Critical couplings of the finite-range well 1 + 3r² in two dimensions, from Birman–Schwinger traces

In the continuum in two dimensions, H = −∇² − g v(r) (ħ = 1, mass ½), with v(r) = 1 + 3r² for r < 1 and v = 0 beyond. Bound states with |m| = 1 appear at couplings g₁ < g₂ < …. Bound the first two from the sums Tₙ = Σⱼ gⱼ⁻ⁿ, then repeat for |m| = 2 and for |m| = 3.

Bounds are rounded outwards (lower ones down, upper ones up). Percentages come from the printed numbers.

At zero energy the radial function is r f, with f″ + 3f′/r = −g v f and f(0) = 1. It joins 1/r at r = 1 when the Jost function D(g) = f(1) + f′(1)/2 vanishes. In f = Σ(−g)ⁿfₙ, with f₀ = 1, the step from v fₙ to fₙ₊₁ turns r^p into r^(p+2)/((p + 2)(p + 4)). With D = Σ(−g)ⁿdₙ, so that dₙ₊₁ = ∫₀¹ r v fₙ dr/2:

v f₀ = 1 + 3r²
f₁ = r²/8 + r⁴/8
d₁ = 1/4 + 3/8 = 5/8 = 0.625
v f₁ = r²/8 + r⁴/2 + 3r⁶/8
f₂ = r⁴/192 + r⁶/96 + 3r⁸/640
d₂ = 1/64 + 1/24 + 3/128 = 31/384 ≈ 0.08072917
v f₂ = r⁴/192 + 5r⁶/192 + 23r⁸/640 + 9r¹⁰/640
f₃ = r⁶/9216 + r⁸/3072 + 23r¹⁰/76800 + 3r¹²/35840
d₃ = 1/2304 + 5/3072 + 23/12800 + 3/5120 = 1/225 ≈ 0.004444444
v f₃ = r⁶/9216 + r⁸/1536 + 49r¹⁰/38400 + 11r¹²/11200 + 9r¹⁴/35840
f₄ = r⁸/737280 + r¹⁰/184320 + 7r¹²/921600 + 11r¹⁴/2508800 + r¹⁶/1146880
d₄ = 1/147456 + 1/30720 + 49/921600 + 11/313600 + 9/1146880 = 1957/14450688 ≈ 0.0001354261
d₅ = 22717/8670412800

Decimals are shown rounded, and later steps use unrounded values. D is the determinant Π(1 − g/gⱼ) of a positive kernel, so T₁ = d₁, T₂ = d₁T₁ − 2d₂, and so on by Newton's identities:

T₂ = 25/64 − 31/192 = 11/48 ≈ 0.2291667
T₃ = 55/384 − 155/3072 + 1/75 = 8149/76800 ≈ 0.1061068
T₄ = 8149/122880 − 341/18432 + 1/360 − 1957/3612672 = 452057/9031680 ≈ 0.05005237
T₅ ≈ 0.02366380

Positivity means Tₙ^(−1/n) < g₁ < Tₙ₋₁/Tₙ. By Bonferroni's inequalities, the first zero of D cut off at order n is a lower bound for odd n and an upper one for even n. A validated node count gives 2.11440424 < g₁ < 2.11440425, and brackets give each printed bound's relative error, from the middle of that interval.

n | Tₙ^(−1/n) | Tₙ₋₁/Tₙ | zero at order n
1 | 1.60 (24%) | none | 1.60 (24%)
2 | 2.088 (1.2%) | 2.73 (29%) | 2.26 (6.9%)
3 | 2.1122 (0.10%) | 2.160 (2.2%) | 2.1068 (0.36%)
4 | 2.11418 (0.011%) | 2.1200 (0.26%) | 2.11473 (0.015%)
5 | 2.114380 (0.0011%) | 2.11515 (0.035%) | 2.1143951 (0.00043%)

Four traces also define a 2×2 Ritz problem, (T₁ − gT₂)(T₃ − gT₄) = (T₂ − gT₃)², or g² − 32.90970g + 65.18723 = 0. Its roots G₁ ≈ 2.11697 and G₂ ≈ 30.793 give g₁ ≤ 2.1170, 2.2 times closer than T₃/T₄, and g₂ ≤ 30.8. Taking G₂⁻⁴ ≈ 1.11×10⁻⁶ out of T₄ raises that trace's bound from 2.114189 to g₁ ≥ 2.114200, which removes 5.1% of its error. Taking G₁⁻² ≈ 0.22314 out of T₂ gives g₂ ≥ 12.8, which is 15% below the node count's g₂ ≈ 14.980.

For |m| = 2, the divisor is (p + 2)(p + 6) and D = f(1) + f′(1)/4:
v f₀ = 1 + 3r²
f₁ = r²/12 + 3r⁴/32
d₁ = 1/8 + 3/16 = 5/16 = 0.3125
v f₁ = r²/12 + 11r⁴/32 + 9r⁶/32
f₂ = r⁴/384 + 11r⁶/1920 + 3r⁸/1024
d₂ = 1/192 + 11/768 + 9/1024 = 29/1024 ≈ 0.02832031
v f₂ = r⁴/384 + 13r⁶/960 + 103r⁸/5120 + 9r¹⁰/1024
f₃ = r⁶/23040 + 13r⁸/92160 + 103r¹⁰/716800 + 3r¹²/65536
d₃ = 1/9216 + 13/30720 + 103/204800 + 3/16384 = 4489/3686400 ≈ 0.001217719
d₄ = 56617/1849688064
T₂ = 25/256 − 29/512 = 21/512 ≈ 0.04101563
T₃ = 105/8192 − 145/16384 + 4489/1228800 = 2341/307200 ≈ 0.007620443
T₄ = 2341/983040 − 609/524288 + 4489/11796480 − 56617/462422016 ≈ 0.001477914
Then g² − 58.62737g + 274.5429 = 0, so 5.1003 ≤ g₁ ≤ 5.133 and, from T₂, 18.1 ≤ g₂ ≤ 53.5.

For |m| = 3, the divisor is (p + 2)(p + 8) and D = f(1) + f′(1)/6:
v f₀ = 1 + 3r²
f₁ = r²/16 + 3r⁴/40
d₁ = 1/12 + 1/8 = 5/24 ≈ 0.2083333
v f₁ = r²/16 + 21r⁴/80 + 9r⁶/40
f₂ = r⁴/640 + 7r⁶/1920 + 9r⁸/4480
d₂ = 1/384 + 7/960 + 3/640 = 7/480 ≈ 0.01458333
v f₂ = r⁴/640 + r⁶/120 + 29r⁸/2240 + 27r¹⁰/4480
f₃ = r⁶/46080 + r⁸/13440 + 29r¹⁰/358400 + r¹²/35840
d₃ = 1/23040 + 1/5760 + 29/134400 + 3/35840 = 119/230400 ≈ 0.0005164931
d₄ = 481/43352064
T₂ = 25/576 − 7/240 = 41/2880 ≈ 0.01423611
T₃ = 41/13824 − 7/2304 + 119/76800 = 1021/691200 ≈ 0.001477141
T₄ = 1021/3317760 − 287/1382400 + 119/1105920 − 481/10838016 = 132779/812851200 ≈ 0.0001633497
Then g² − 90.59776g + 732.1077 = 0, so 8.845 ≤ g₁ ≤ 8.97 and, from T₂, 23.5 ≤ g₂ ≤ 81.7.

In these two cases node counts give g₁ ≈ 5.1038 and 8.8621, and g₂ ≈ 22.407 and 30.505, so g₂/g₁ goes from 7.08 to 4.39 and 3.44. Bargmann's 1/T₁ now falls short of g₁ by 37% and 46%, and T₂^(−1/2) by 3.3% and 5.4%. Since 8.97 < 12.8, the first |m| = 3 level binds before the second |m| = 1 level.